7 repelling beads joined by 11 springs

Classical beads a to g move in three dimensions. Each of the springs ab, ad, af, bc, be, bg, cd, cf, cg, de, ef has the energy r²/2, and each of the 21 pairs of beads adds 1/r, r being their distance. Springs can cross. Enclose the lowest energy E₀.

Bounds are rounded outwards (lower ones down, upper ones up), the best c down, and energies in other dimensions up. Unless stated otherwise, gaps come from the printed bounds.

For any w > 0, 1/r ≥ m(w) − wr²/2 with m = (3/2)w^(1/3), and equality at w = 1/r³. Giving each pair a weight w leaves Σ m(w) plus a quadratic form in the positions, with the matrix Ω = L − L(w), where L is the springs' graph Laplacian and L(w) that of the weights. So Ω ⪰ 0 proves E₀ ≥ Σ m(w).

Equal weights. The degrees are 3, 4, 4, 3, 3, 3, 2, and det(λ − L) = λ(λ − 3)²(λ² − 6λ + 7)(λ² − 10λ + 23). Its lowest nonzero root, 1.5858, must cover the eigenvalue 7w of L(w), so w = 0.2265 (rounded down) and E₀ ≥ 19.20.

Paths. There are 11, 10 pairs at graph distances D = 1, 2. Try w = c/D³. By Cauchy–Schwarz a pair's r² is at most D times the sum of r² along a shortest path, so it loads each spring there by c/D², shared equally among such paths. The loads, divided by c, are
ab be cd cf: 1 + (7/3)/4 = 1.5833
bg cg: 1 + 2/4 = 1.5
ad af bc de ef: 1 + (4/3)/4 = 1.3333
Loads up to 1 keep Ω ⪰ 0, so c ≈ 0.6316. The unrounded c gives m ≈ 1.2870, 0.6435 and E₀ ≥ 20.59. Testing Ω directly allows c = 0.7008, for 21.31.

Free weights. E is convex in the Gram matrix of the beads, so its minimum in 6 dimensions is easy to find, and its unrounded distances give the best w, here rounded down.
pairs | D | r | w | m | r in 3D
ab be cd cf | 1 | 1.258 | 0.502 | 1.1921 | 1.09–1.55
ad af de ef | 1 | 1.142 | 0.67 | 1.3126 | 0.97–1.22
bc | 1 | 1.031 | 0.912 | 1.4546 | 0.90
bg cg | 1 | 1.166 | 0.63 | 1.2859 | 1.13–1.17
ac bd bf ce | 2 | 1.479 | 0.308 | 1.0130 | 1.30–1.67
ae df | 2 | 1.385 | 0.376 | 1.0826 | 1.33–1.65
ag dg eg fg | 2 | 2.205 | 0.0932 | 0.6801 | 2.19–2.39
Ω has the diagonal 0.381, 0.838, 0.838, 0.381, 0.381, 0.381, 0.367, and exact elimination finds only the positive pivots 0.381, 0.187, 0.06, 0.004, 0.004, 0.002. So E₀ ≥ 22.98. Weights of 14 digits (<0.01 s) give 22.99, and with the best of 150 descents in 3D,
22.99 ≤ E₀ ≤ 23.36.

Relative to the upper bound, the gap is 18% with equal weights, 12% with paths, 8.8% with the best c and 1.6% with free weights. The relaxed optimum spans 4 dimensions (numerically), with Σx² = 3.97, 0.959, 0.959, 0.878 along its principal axes. The trial has Σx² = 4.26, 1.35, 1.33. Of the gap, from unrounded values, 20.2% is the quadratic form Ω, and the tangents lose 79.8%, led by the rows of ab (25.4%), ad (21.6%) and ac (13.7%). The best energies found in 1D (28.53) and in 2D (24.22) obey the same bound.